Lowest level of a dodecomino with free and attractive walls

· · A · ·
B C D E ·
F G H I J
· K L · ·

In the union of these 12 unit squares, a particle has the energy ∫|∇ψ|² + ∮αψ², so that ∂ψ/∂n + αψ = 0 on the boundary. Here α = −1 along the bottom of KL; and α = 0 (free, or Neumann) on every other wall. Bound the lowest eigenvalue λ, in the continuum. Also bound s = ∫ψ² over the wall with α = −1, for the normalized ground state.

Bounds are rounded outwards (lower ones down, upper ones up). Gaps and the bounds on s come from the printed numbers.

A constant ψ gives λ ≤ (−1×2)/12 = −1/6. Along a straight run of squares, the energy per unit probability is at least the lowest level of an interval with the same length and end coefficients.

direction | runs | length | α at the ends | level ≥
along x | A | 1 | 0, 0 | 0
along x | BCDE | 4 | 0, 0 | 0
along x | FGHIJ | 5 | 0, 0 | 0
along x | KL | 2 | 0, 0 | 0
along y | ADHL | 4 | −1, 0 | −1.002
along y | BF, EI | 2 | 0, 0 | 0
along y | CGK | 3 | −1, 0 | −1.010
along y | J | 1 | 0, 0 | 0

No square's two runs are cheaper than C's, so slicing gives λ ≥ −1.01.

From above, try a piecewise bilinear ψ with these corner values:

 ·  ·  1  1  ·  ·
 1  1  1  1  1  ·
 2  2  2  2  1  1
 2  5  7  5  1  1
 · 19 19 19  ·  ·

Summed over A to L, ∫|∇ψ|² = (0 + 6 + 6 + 6 + 4 + 36 + 106 + 106 + 60 + 0 + 1024 + 1024)/6 = 1189/3 and ∫ψ² = (36 + 84 + 84 + 84 + 58 + 288 + 628 + 628 + 210 + 36 + 6136 + 6136)/36 = 3602/9. The integral of ψ² is 722 where α = −1. So λ ≤ −2931/3602 ≤ −0.8137.

Hersch's method gives each shared edge its own number p, and adds p∫ψ² over that edge to the energy on one side and −p∫ψ² on the other, which changes nothing in total. Each square then separates into intervals with these Robin coefficients at their ends (α at walls), and λ is at least the lowest square's level. The table gives each interval's two coefficients and its ground state, with rounded constants and coordinates measured within the square, and adds up the exact levels, each rounded down.

square | x ends: ground state | y ends: ground state | level ≥
A | (0, 0): 1 | (−0.71, 0): cosh(0.956(1−y)) | −0.915
B | (0, −0.17): cosh(0.424x) | (−0.6, 0): cosh(0.861(1−y)) | −0.181 − 0.742 = −0.923
C | (0.17, 0.15): cos(0.558x − 0.30) | (−0.89, 0): cosh(1.11(1−y)) | 0.311 − 1.228 = −0.917
D | (−0.15, 0.17): sinh(0.0739(1−x) + 0.47) | (−0.91, 0.71): cosh(0.950(1−y) + 0.97) | −0.006 − 0.903 = −0.909
E | (−0.17, 0): cosh(0.424(1−x)) | (−0.6, 0): cosh(0.861(1−y)) | −0.181 − 0.742 = −0.923
F | (0, −0.99): cosh(1.19x) | (0, 0.6): cos(0.705y) | −1.420 + 0.497 = −0.923
G | (0.99, 0): cos(0.857(1−x)) | (−1.25, 0.89): cosh(1.29(1−y) + 0.85) | 0.734 − 1.652 = −0.918
H | (0, 1.13): cos(0.899x) | (−1.28, 0.91): cosh(1.31(1−y) + 0.85) | 0.807 − 1.727 = −0.920
I | (−1.13, 0.71): cosh(1.18(1−x) + 0.69) | (0, 0.6): cos(0.705y) | −1.403 + 0.497 = −0.906
J | (−0.71, 0): cosh(0.956(1−x)) | (0, 0): 1 | −0.915
K | (0, 0): 1 | (−1, 1.25): sinh(0.963(1−y) + 1.0) | −0.928
L | (0, 0): 1 | (−1, 1.28): sinh(0.959(1−y) + 0.97) | −0.920

Hence λ ≥ −0.928, set by K. Subdividing tightens this. Each row below uses the optimal p on its grid for the lower bound, and Rayleigh–Ritz with piecewise biquadratic functions for the upper one. Graded parts grow as 1:3:5:… from both ends.

parts per side | numbers p | functions | lower | upper | gap/(−upper) | time
1 | 15 | 67 | −0.923 | −0.897 | 2.9% | 9 ms
2 equal | 78 | 229 | −0.914 | −0.902 | 1.3% | 30 ms
4 graded | 348 | 841 | −0.9077 | −0.9045 | 0.35% | 30 ms
8 graded | 1464 | 3217 | −0.90573 | −0.90492 | 0.090% | 0.1 s
16 graded | 6000 | 12577 | −0.90520 | −0.90498 | 0.024% | 0.6 s

If α = −1 is changed to β, the old ground state shows that the new level is at most −0.90498 + (β + 1)s.

β | lower | upper | hence
−1.5 | −2.1933 | −2.1929 | s ≤ 2.58
−1.1 | −1.1218 | −1.1214 | s ≤ 2.17
−0.9 | −0.71141 | −0.71106 | s ≥ 1.93
−0.5 | −0.19298 | −0.19285 | s ≥ 1.42

The best biquadratic trial state has s = 2.05.